Slowest relaxation of a stirred mixture of 4 species

N particles react by
2A ⇌ 2C, k = 1 forward, 4 back
A + B ⇌ A + D, k = 3 forward, 1 back
A + D ⇌ C + D, k = 1 forward, 2 back
B + C ⇌ B + D, k = 3 forward, 1 back
B + C ⇌ 2D, k = 9 forward, 1 back
at rates k·nn′/N, or k·n(n − 1)/N for like reactants. Bound the master equation's least nonzero decay rate Δ, over all compositions, as N → ∞.

All bounds are rounded outwards (lower ones down, upper ones up). The percentage width comes from the printed bounds.

Write dp/dt = −Hp/N. Detailed balance holds at A:B:C:D = 2:1:1:3, so H is similar to a sum of positive terms hᵢⱼ, one for each pair of particles. Two particles: H = [[2,−8], [−2,8]] on AA,CC; H = [[3,−1,0], [−3,2,−2], [0,−1,2]] on AB,AD,CD; H = [[12,−1,−2], [−3,1,0], [−9,0,2]] on BC,BD,DD; and H = 0 on any other pair. So a pair term has norm at most 13.765.

Upper bounds. The fractions obey a′ = −2a² − ad + 8c² + 2cd, b′ = −3ab + ad − 9bc + d², c′ = 2a² + ad − 12bc + bd − 8c² − 2cd + d², d′ = 3ab − ad + 21bc − bd − 2d². Near an equilibrium, linear observables are eigenfunctions up to an error of order 1/√N, so each nonzero eigenvalue x of the linearized dynamics is at least Δ. Among the species present, its matrix is minus the Jacobian. For absent species it is instead minus the rate matrix of one such particle in that background, which counts as lost when a reaction leaves two of them. For example, by composition A:B:C:D,
0:1:0:0 has [[3,0,0,0], [0,0,0,0], [0,0,12,−1], [0,0,−3,1]], x(x − 3)(x² − 13x + 9) = 0, so Δ ≤ (13 − √133)/2 ≤ 0.7338.
2:0:1:0 has [[8,0,−16,0], [0,18,0,−2], [−8,0,16,0], [0,−6,0,2]]/3, x(x − 8)(3x² − 20x + 8) = 0, so Δ ≤ (10 − 2√19)/3 ≤ 0.4275.
2:1:1:3 has [[11,0,−22,0], [0,15,9,−8], [−11,9,34,−7], [0,−24,−21,15]]/7, x(49x³ − 525x² + 1287x − 363) = 0, so Δ ≤ 0.3235.

Lower bounds. H² sums products of pair terms that coincide (≥ 0), share one particle (T) or are disjoint (R ≥ 0). If T + tR ≥ κH for n particles and some fixed t, averaging over the n-subsets of N particles gives T + tR(n − 3)/(N − 3) ≥ κH(N − 2)/(n − 2). For large N the left side is at most H², so Δ ≥ κ/(n − 2). For n = 3, κ is the least generalized eigenvalue away from the zero mode. On the classes of connected states on which H acts:
AAA,ACC: H = [[6,−8], [−6,8]], T = [[24,−32], [−24,32]], κ = 4
the 15 states connected to AAB: κ = −7.530
AAC,CCC: H = [[2,−24], [−2,24]], T = [[32,−384], [−32,384]], κ = 16
That proves nothing.
For n = 4, t = 1, κ is the least generalized eigenvalue away from the zero mode. On the classes of connected states on which H acts:
AAAA,AACC,CCCC: H = [[12,−8,0], [−12,10,−48], [0,−2,48]], T + R = [[120,−96,384], [−144,192,−2304], [24,−96,1920]], κ² − 50κ + 384 = 0, κ = 25 − √241
the 29 states connected to AAAB: κ = −7.586
AAAC,ACCC: H = [[6,−24], [−6,24]], T + R = [[120,−480], [−120,480]], κ = 20
That proves nothing.

Lower bounds on Δ as n grows. Knabe's version uses only the n-particle gap ε and the pair term's norm, and the other columns are κ/(n − 2):
n | largest matrix | gap ε of H ≥ | Knabe (ε − 13.765)/(n − 2) | t = 0 | t = 1 | t = 100 | seconds
3 | 15 | 0.4635 | none | fails (≈ −7.5) | fails (≈ −7.5) | fails (≈ −7.5) | 0.02
4 | 29 | 0.759 | none | fails (≈ −4.4) | fails (≈ −3.8) | fails (≈ −0.87) | 0.02
5 | 49 | 1.005 | none | fails (≈ −3.2) | fails (≈ −2.5) | fails (≈ −0.20) | 0.02
7 | 111 | 1.478 | none | fails (≈ −2.1) | fails (≈ −1.4) | 0.121 | 0.06
10 | 274 | 2.303 | none | fails (≈ −1.4) | fails (≈ −0.73) | 0.250 | 0.3

So 0.250 ≤ Δ ≤ 0.3235, a width of 23% of the upper bound. A worst state (uncertified) at n = 10, t = 100 has mean composition 33:15:16:36%, against 29:14:14:43% for the best equilibrium above.